16 free fermions in a polyomino of 13 squares

A B C D ·
E F G H I
J K L M ·

A to M are unit squares. Spinless fermions fill the lowest 16 levels λₙ of the continuum −∇² in their union, which has hard walls. Bound each level and the total energy. Is Weyl's two-term formula a bound?

Bounds are rounded outwards (lower ones down, upper ones up). Gaps and percentages come from the printed numbers.

With area 13, the Li–Yau bound on the sum is 2π×16²/13 ≥ 123.7. Cutting the region into rectangles, and freeing each side that isn't entirely wall, lowers every level. A rectangle's levels are π² times the sum of (half-waves/length)² along x and y:

piece | size | hard on | levels/π²
ABCDEFGHJKLM | 4×3 | left, bottom, top | (1/8)² + (1/3)² = 73/576; (3/8)² + (1/3)² = 145/576; (1/8)² + (2/3)² = 265/576; (5/8)² + (1/3)² = 289/576; (3/8)² + (2/3)² = 337/576; (5/8)² + (2/3)² = 481/576; (7/8)² + (1/3)² = 505/576; (1/8)² + 1 = 65/64; (3/8)² + 1 = 73/64; (7/8)² + (2/3)² = 697/576; (9/8)² + (1/3)² = 793/576; (5/8)² + 1 = 89/64; (9/8)² + (2/3)² = 985/576; (7/8)² + 1 = 113/64; (1/8)² + (4/3)² = 1033/576; too high: (3/8)² + (4/3)² = 1105/576
I | 1×1 | right, bottom, top | (1/2)² + 1 = 5/4; too high: (3/2)² + 1 = 13/4

Hard partitions raise every level:

piece | size | levels/π²
ABCDEFGHJKLM | 4×3 | (1/4)² + (1/3)² = 25/144; (1/2)² + (1/3)² = 13/36; (1/4)² + (2/3)² = 73/144; (3/4)² + (1/3)² = 97/144; (1/2)² + (2/3)² = 25/36; (3/4)² + (2/3)² = 145/144; (1/4)² + 1 = 17/16; 1 + (1/3)² = 10/9; (1/2)² + 1 = 5/4; 1 + (2/3)² = 13/9; (3/4)² + 1 = 25/16; (5/4)² + (1/3)² = 241/144; (1/4)² + (4/3)² = 265/144; 1 + 1 = 2; (5/4)² + (2/3)² = 289/144; too high: (1/2)² + (4/3)² = 73/36
I | 1×1 | 1 + 1 = 2; too high: 1 + 2² = 5

Crouzeix–Raviart levels μₙ on triangles of diameter at most h give 1/λₙ ≤ 1/μₙ + (0.1893h)² (Liu). This proves λ₁₈ ≥ 22.1, which lets the Lehmann–Goerisch method turn 17 piecewise polynomial Ritz functions into lower bounds. Level by level, there are four lower bounds and two upper ones:

n | ≥ cut | ≥ enclosing 5×3 box | ≥ Liu | ≥ Lehmann | ≤ Ritz | ≤ partitioned
1 | 1.25 | 1.49 | 1.67 | 1.67862 | 1.67864 | 1.72
2 | 2.48 | 2.67 | 3.39 | 3.41286 | 3.41288 | 3.57
3 | 4.54 | 4.64 | 4.97 | 4.99890 | 4.99891 | 5.01
4 | 4.95 | 4.78 | 6.18 | 6.24335 | 6.24337 | 6.65
5 | 5.77 | 5.96 | 6.78 | 6.83565 | 6.83567 | 6.86
6 | 8.24 | 7.41 | 9.73 | 9.86007 | 9.86012 | 9.94
7 | 8.65 | 7.93 | 9.79 | 9.89495 | 9.89496 | 10.49
8 | 10.02 | 10.26 | 10.42 | 10.51189 | 10.51194 | 10.97
9 | 11.25 | 10.70 | 12.06 | 12.18736 | 12.18742 | 12.34
10 | 11.94 | 10.96 | 13.40 | 13.59403 | 13.59415 | 14.26
11 | 12.33 | 11.44 | 13.97 | 14.17209 | 14.17218 | 15.43
12 | 13.58 | 13.42 | 15.34 | 15.58086 | 15.58101 | 16.52
13 | 13.72 | 14.25 | 17.00 | 17.24508 | 17.24553 | 18.17
14 | 16.87 | 15.30 | 17.91 | 18.14636 | 18.14811 | 19.74
15 | 17.42 | 16.18 | 19.26 | 19.62959 | 19.63135 | 19.74
16 | 17.70 | 17.94 | 19.35 | 19.73915 | 19.73922 | 19.81

Below, bracketing sums the cut and partitioned columns, and the finer Liu row and the last row sum theirs. The other rows are separate runs. Rows with a polynomial degree use Lehmann–Goerisch and Ritz, on meshes that are plain or graded towards the re-entrant corners. Liu's totals are compared with the last upper bound.

method | size | total ≥ | total ≤ | gap/upper | time
bracketing | 2 and 2 pieces | 160 | 192 | 17% | –
Liu, h = 0.50 | 296 edges | 152.1 | – | 17% | 40 ms
Liu, h = 0.13 | 4928 edges | 181.2 | – | 1.4% | 0.6 s
degree 2 | 89 functions | no bound, as Ritz value 17 is 23.44 | 195.7 | – | 7 ms
degree 3 | 211 functions | 179.4 | 184.6 | 2.8% | 30 ms
degree 3, graded | 415 functions | 180.5 | 184.3 | 2.1% | 40 ms
degree 5, graded | 1771 functions | 183.7308 | 183.7355 | 0.0026% | 0.1 s

With perimeter 16, Weyl's (13λ − 16√λ)/(4π) = n − 1/2 gives 2.38, 3.87, 5.23, 6.53, 7.78, 9.01, 10.2, 11.4, 12.6, 13.7, 14.9, 16.0, 17.2, 18.3, 19.4, 20.6. It is over 0.6% too high for n = 1, 2, 3, 4, 5, 7, 8, 9, 10, 11, 12, 14 and 16 and over 0.6% too low for n = 6 and 15, so it bounds the levels from neither side. Its total is 189.